60 particles with the Yukawa repulsion exp(−2r)/r in a periodic 2D cell

60 identical classical particles lie in a periodic cell of area 60, which is a 60° rhombus. They and their images interact by v(r) = exp(−2r)/r. Enclose e₀, the least value of the energy per particle e.

Bounds, including those on the frustration, are rounded outwards (lower ones down, upper ones up). Gaps come from the printed bounds.

The edges are 8.324, 8.324, and the wave exp(2πik·x) with indices (n₁ n₂) has k² = q/51.962, where q = n₁² + n₂² − n₁n₂. Take Ewald's split v = s + w with s = ∫ exp(−τr²) exp(−1/τ) dτ/√(πτ) over τ > π, and let a hat denote the Fourier transform. Then e = b + ½ Σ s(r) + ½ Σ m ŵ(k). The first sum is over a particle's partners and images, averaged over particles, and the second over k ≠ 0, with m = |Σ exp(2πik·x)|²/3600. The constant is b = [ŵ(0) − w(0)]/2 = 0.36505. Both sums are nonnegative, so e₀ ≥ 0.3650.

A Bravais lattice fits if its reciprocal basis has integer indices with determinant ±60. The best found are:
basis | q | first three r (partners) | ½ Σ s | ½ Σ m ŵ | e, at most
(2 −6) (9 3) | 52, 63 | 1 (2), 1.101 (2), 1.136 (2) | 0.016431 | 0.014294 | 0.39578
(3 8) (9 4) | 49, 61 | 0.971 (2), 1.083 (2), 1.209 (2) | 0.01817 | 0.01570 | 0.39893
(4 −4) (9 6) | 48, 63 | 0.961 (2), 1.101 (2), 1.201 (2) | 0.01862 | 0.01605 | 0.39972
(2 8) (8 2) | 52, 52 | 1 (4), 1.387 (2), 1.442 (2) | 0.01925 | 0.01660 | 0.40090
The best of 304 numerical descents is lower by 0.00011. A particle's nearest partners average 0.2 at 0.97, 0.2 at 0.99, 0.2 at 1.01, 0.2 at 1.03–1.04, 4.7 at 1.05–1.11 and 0.1 at 1.14, and its verified energy gives e₀ ≤ 0.39567.

Following Delsarte and Yudin, move a function g(x) = Σ g_k cos(2πk·x)/60 from the first sum to the second. Both stay nonnegative if g lies below s summed over images and g_k ≥ −ŵ(k), and the bound rises by [g₀ − g(0)]/2. Linear programs find g, and Taylor bounds on boxes prove the inequality. Gaps are relative to the 0.0306 between b and the upper bound. Unused waves have g_k = 0, so their ½ Σ m ŵ is dropped, which is listed for the best trial on the same scale. The relaxed (dual) optimum can give an unused wave an impossible m ≤ −0.002, and the first with k² < 5.5 is named.
q up to | waves | lower bound | gap | dropped | violated | seconds
16 | 60 | 0.3673 | 93% | 46% | m(5 3) = −0.23 | 0.2
31 | 120 | 0.3764 | 63% | 45% | m(6 6) = −0.26 | 0.3
57 | 210 | 0.3798 | 52% | 36% | m(9 8) = −0.045 | 0.4
112 | 420 | 0.39335 | 7.6% | under 0.1% | m(12 9) = −0.21 | 0.6
172 | 636 | 0.39366 | 6.6% | under 0.1% | m(15 12) = −0.0045 | 1.3
259 | 954 | 0.39367 | 6.5% | under 0.1% | m(18 14) = −0.033 | 0.9
So 0.39367 ≤ e₀ ≤ 0.39567.

Some waves of the best certificate, with m averaged over those related by symmetry (uncertified; 0 means zero within the solvers' tolerance):
indices | number | q | k | ŵ | ŵ + g_k | m, relaxed | m, trial
(1 1) | 6 | 1 | 0.139 | 1.11 | 1.14 | 0 | 8×10⁻⁶
(2 1) | 6 | 3 | 0.240 | 0.796 | 0.820 | 0 | 9×10⁻⁶
(2 2) | 6 | 4 | 0.277 | 0.686 | 0.707 | 0 | 2×10⁻⁵
(6 6) | 6 | 36 | 0.832 | 0.0286 | 0.0146 | 0 | 0.00061
(7 4) | 12 | 37 | 0.844 | 0.0264 | 0.0119 | 0 | 0.0019
(7 5) | 12 | 39 | 0.866 | 0.0224 | 0.00894 | 0 | 0.0014
(7 6) | 12 | 43 | 0.910 | 0.0163 | 0.00480 | 0 | 0.0029
(8 4) | 6 | 48 | 0.961 | 0.0110 | 0.0012 | 0 | 0.014
(7 7) | 6 | 49 | 0.971 | 0.0102 | 0.0014 | 0 | 0.0049
(8 5) | 12 | 49 | 0.971 | 0.0102 | 0.00099 | 0 | 0.010
(8 6) | 12 | 52 | 1.000 | 0.00810 | 0.00042 | 0 | 0.0073
(8 7) | 12 | 57 | 1.047 | 0.00555 | 0 | 0.13 | 0.0047
(9 5) | 12 | 61 | 1.083 | 0.00411 | 0 | 0.35 | 0.44
(9 6) | 12 | 63 | 1.101 | 0.00355 | 5.7×10⁻⁵ | 0 | 0.0031
(8 8) | 6 | 64 | 1.110 | 0.00329 | 0 | 0.047 | 0.0034
(9 7) | 12 | 67 | 1.136 | 0.00264 | 0.00023 | 0 | 0.0025
(9 8) | 12 | 73 | 1.185 | 0.00171 | 0.00044 | 0 | 0.0023
(10 5) | 6 | 75 | 1.201 | 0.00148 | 0.0011 | 0 | 0.00076
(10 6) | 12 | 76 | 1.209 | 0.00138 | 0.0011 | 0 | 0.0014
(10 7) | 12 | 79 | 1.233 | 0.00111 | 0.0011 | 0 | 0.0012
Over all waves, and from unrounded values, the trial's ½ Σ (ŵ + g_k) m is 64% of the gap, with 7% from (7 4), and its pairs' s − g is the rest.

The infinite triangular crystal has e = 0.393543. This cell provably frustrates it, by between 0.00012 and 0.0022 per particle.